⁵²Fe in the d3/2–f7/2 shell model with a surface delta force

⁵²Fe is modelled as ten protons and ten neutrons outside an inert ³²S core, in the finite basis of the orbits 0d3/2 and 0f7/2 at ε = 0 and 2.9 MeV. They interact only through the surface delta force −4πA δ(Ω₁₂), with all radial integrals set to 1 and A = 0.8 MeV for pairs of isospin 0 and 0.6 MeV for isospin 1. Bound the ground-state energy E, the lowest of 448 levels.

Bounds are rounded outwards (lower ones down, upper ones up). Gaps come from the printed numbers.

Diagonal elements of the interaction V, in MeV:
d3/2–d3/2, J = 0…3: −1.20, −0.96, −0.24, −0.96
d3/2–f7/2, J = 2…5: −2.74, −0.91, −0.61, −1.16 (T = 0) and 0, −0.23, 0, −0.73 (T = 1)
f7/2–f7/2, J = 0…7: −2.40, −1.68, −0.57, −0.79, −0.28, −0.75, −0.14, −1.31
Between J = 0 pairs in d3/2, f7/2, V ≈ [−1.20, −1.70; −1.70, −2.40].

Average over all determinants of protons (d3/2)⁴ (f7/2)⁶, neutrons (d3/2)⁴ (f7/2)⁶. Pair counts times means of the unrounded V, isospin 0 then 1, are 10·(−0.9600) + 18·(−0.4000) for d3/2–d3/2, 24·(−1.2000) + 72·(−0.3000) for d3/2–f7/2 and 20.25·(−1.0667) + 45.75·(−0.3429) for f7/2–f7/2. With Σε = 34.8, this centroid gives E ≤ −69.68.

H is the sum over 190 pairs of V + (ε₁ + ε₂)/19, whose lowest eigenvalues, with their (J, T), are at least −3.403 (0⁺, 1), −2.591 (2⁻, 0), −2.289 (1⁺, 0), −1.169 (3⁺, 0), −1.012 (5⁻, 0), −1.001 (7⁺, 0), −0.762 (3⁻, 0), −0.624 (2⁺, 1) and −0.575 (5⁻, 1). So E ≥ 190·(−3.403) ≥ −646.57. By Yang's bound one pair state holds at most 20·6/(2·24) = 5/2 pairs, so filling the multiplets gives E ≥ (15/2)·(−3.403) + (25/2)·(−2.591) + (15/2)·(−2.289) + (35/2)·(−1.169) + (55/2)·(−1.012) + (75/2)·(−1.001) + (35/2)·(−0.762) + (75/2)·(−0.624) + 25·(−0.575) ≥ −212.02.

Minimizing ⟨H⟩ over two-body density matrices that obey necessary conditions gives a lower bound. Coupled to good angular momentum, the matrix has 24 entries. D, Q and G require ⟨O†O⟩ ≥ 0 for O = aa, a†a† and a†a, and T1 and T2 require ⟨O†O + OO†⟩ ≥ 0 for a†a†a† and a†a†a, in blocks labelled by the rank, parity and isospin of O. Where a row's optimum clearly violates a block not yet imposed, one is named.
conditions | blocks, largest size | E ≥ | gap | violated eigenvalue | time
D | 16, 2 | −646.46 | 8815% | G(1⁺, 0): −17 | 10 ms
DQ | 32, 2 | −84.86 | 135% | G(1⁺, 0): −0.42 | 30 ms
DG | 40, 2 | −78.75 | 40% | Q(5⁺, 0): −0.17 | 40 ms
DQG | 56, 2 | −77.23 | 17% | T2(9/2⁻, 1/2): −0.054 | 50 ms
+T1 | 89, 7 | −77.23 | 17% | T2(9/2⁻, 1/2): −0.054 | 90 ms
+T2 | 128, 20 | −76.40 | 3.9% | – | 0.3 s
From above, Hartree–Fock (0.2 s) gives −72.85 and diagonalization in the better parity sector (228 states, 0.1 s) gives −76.15. So −76.40 ≤ E ≤ −76.15 MeV, with the lower bound from the +T2 row, whose own certificate isn't printed. Gaps to that upper bound are shares of 6.47 MeV, the trial state's gain below the centroid.

In the trial state, the DQG certificate's squares make up its gap of 1.08 MeV (Q 52%, G 48%). Of its 24 G blocks, these matter most. Listed, from unrounded values, are the lowest eigenvalue at the DQ optimum, the MeV lost if the block is dropped, its squares' value in the trial state, and the main transitions in its leading square.
block | eigenvalue | loss | value | transitions
(0⁺, 1) | 0.16 | 0.77 | 0.001 | 71% f7/2→f7/2, 29% d3/2→d3/2
(3⁺, 0) | −0.42 | 0.35 | 0.11 | 75% f7/2→f7/2, 25% d3/2→d3/2
(1⁺, 0) | −0.42 | 0.24 | 0.02 | 86% d3/2→d3/2, 14% f7/2→f7/2
(5⁺, 0) | −0.42 | 0.20 | 0.11 | 100% f7/2→f7/2
(5⁻, 0) | −0.25 | 0.11 | 0.06 | 78% f7/2→d3/2, 22% d3/2→f7/2
(7⁺, 0) | −0.42 | 0.028 | 0.03 | 100% f7/2→f7/2
(1⁺, 1) | 0.00 | 0.025 | 0.15 | 60% f7/2→f7/2, 40% d3/2→d3/2

The orbits' occupations (uncertified), and the number of pairs in the fullest J = 0 isotriplet, with I the total spin:
optimum | d3/2 | f7/2 | pairs | ⟨I²⟩
DQ | 7.36 | 12.64 | 7.88 | −110.6
DQG | 7.60 | 12.40 | 3.97 | 4.5
+T1 | 7.60 | 12.40 | 3.97 | 4.5
+T2 | 7.67 | 12.33 | 3.77 | 0.7
Hartree–Fock | 8.00 | 12.00 | 3.00 | 14.0
diagonalization | 7.70 | 12.30 | 3.79 | 0

Neighbouring nuclei, with the same H, have these two lower bounds and upper bound:
nucleus | DQG | +T2, proton number fixed exactly | E ≤
⁵⁰Fe | −64.92 | −62.47 | −62.24
⁵¹Fe | −71.19 | −69.43 | −67.73
⁵²Fe | −77.23 | −76.30 | −76.15
⁵³Fe | −82.26 | −81.24 | −80.74
For ⁵²Fe itself, fixing the proton number sharpens the result to E ≥ −76.30 MeV. Removing a neutron from ⁵²Fe changes E by 6.72 to 8.57 MeV. E(⁵¹Fe) + E(⁵³Fe) − 2E(⁵²Fe) is between 1.63 and 4.13, so ⁵²Fe lies below its neighbours' mean.